Gap of a frustration-free condensate with 3 modes

N bosons with annihilators a, b, c have the Hamiltonian H/N, where H = 2B₁†B₁ + 2B₂†B₂ + 2B₃†B₃ + B₄†B₄ + B₅†B₅ and
B₁ = a² − bc
B₂ = a² − c²
B₃ = ab − ac
B₄ = ac − b²
B₅ = ac − bc
Bound the least nonzero level Δ as N → ∞.

All bounds are rounded outwards (lower ones down, upper ones up). The percentage width comes from the printed bounds.

H is a sum of positive terms hᵢⱼ, one for each pair of particles. On monomials in the creation operators it acts by differentiation, and is an integer matrix. Two particles: H = [[8,0,0,0,−2,−4], [0,2,−2,0,0,0], [0,−2,4,−2,−1,0], [0,0,−1,2,0,0], [−4,0,−1,0,3,0], [−4,0,0,0,0,4]] on a²,ab,ac,b²,bc,c². So a pair term has norm at most 11.212.

Upper bounds. A condensate φ on which every B vanishes has zero energy. Move one boson to an eigenvector of the weighted sum of ∇B∇Bᵀ/|φ|². That state is an eigenstate of H/N up to an error of order 1/√N, so each nonzero eigenvalue x is at least Δ. For example, by amplitudes a:b:c,
1:1:1 has [[18,−7,−11], [−7,9,−2], [−11,−2,13]]/3, x(3x² − 40x + 113) = 0, so Δ ≤ (20 − √61)/3 ≤ 4.0633.

Lower bounds. H² sums products of pair terms that coincide (≥ 0), share one particle (T) or are disjoint (R ≥ 0). If T + tR ≥ κH for n particles and some fixed t, averaging over the n-subsets of N particles gives T + tR(n − 3)/(N − 3) ≥ κH(N − 2)/(n − 2). For large N the left side is at most H², so Δ ≥ κ/(n − 2). For n = 3, κ is the least generalized eigenvalue away from the zero mode. On the class of connected states on which H acts:
a³,a²b,a²c,ab²,abc,ac²,b³,b²c,bc²,c³: H = [[24,0,0,0,−2,−4,0,0,0,0], [0,12,−4,0,0,0,0,−4,−4,0], [0,−4,16,−2,−1,0,0,0,−4,−12], [0,0,−2,6,−2,0,0,0,0,0], [−12,0,−2,−4,9,−4,−6,−2,0,0], [−12,0,0,0,−2,12,0,−2,−2,0], [0,0,0,0,−1,0,6,0,0,0], [0,−4,0,0,−1,−2,0,8,0,0], [0,−4,−4,0,0,−2,0,0,10,0], [0,0,−4,0,0,0,0,0,0,12]], T = [[384,0,0,8,−36,−88,12,12,8,0], [0,88,−72,4,4,16,0,−36,−24,48], [0,−72,208,−28,−14,8,6,18,−44,−192], [24,4,−28,26,−17,8,0,0,8,24], [−216,8,−28,−34,82,−24,−54,−16,12,24], [−264,16,8,8,−12,130,12,−24,−30,0], [12,0,2,0,−9,4,24,0,0,0], [36,−36,18,0,−8,−24,0,44,2,0], [24,−24,−44,8,6,−30,0,2,68,0], [0,16,−64,8,4,0,0,0,0,96]], κ = 0.3598
So Δ ≥ 0.359.

Lower bounds on Δ as n grows. Knabe's version uses only the n-particle gap ε and the pair term's norm, and the other columns are κ/(n − 2):
n | largest matrix | gap ε of H ≥ | Knabe (ε − 11.212)/(n − 2) | t = 0 | t = 1 | t = 100 | seconds
3 | 10 | 3.581 | none | 0.359 | 0.359 | 0.359 | 0.02
4 | 15 | 8.407 | none | 1.51 | 2.49 | 4.016 | 0.02
5 | 21 | 14.88 | 1.22 | 2.03 | 3.26 | 4.048 | 0.02
7 | 36 | 23.61 | 2.4796 | 2.61 | 3.63 | 4.0563 | 0.03
10 | 66 | 35.89 | 3.08 | 2.91 | 3.81 | 4.0593 | 0.04
15 | 136 | 56.26 | 3.46 | 3.10 | 3.91 | 4.0609 | 0.08
25 | 351 | 96.92 | 3.72 | 3.22 | 3.979 | 4.0620 | 0.6

So 4.0620 ≤ Δ ≤ 4.0633, a width of 0.032% of the upper bound. A worst state (uncertified) at n = 25, t = 100 has mean composition 32:35:33%, against 33:33:33% (100% in all before rounding) for the best condensate above.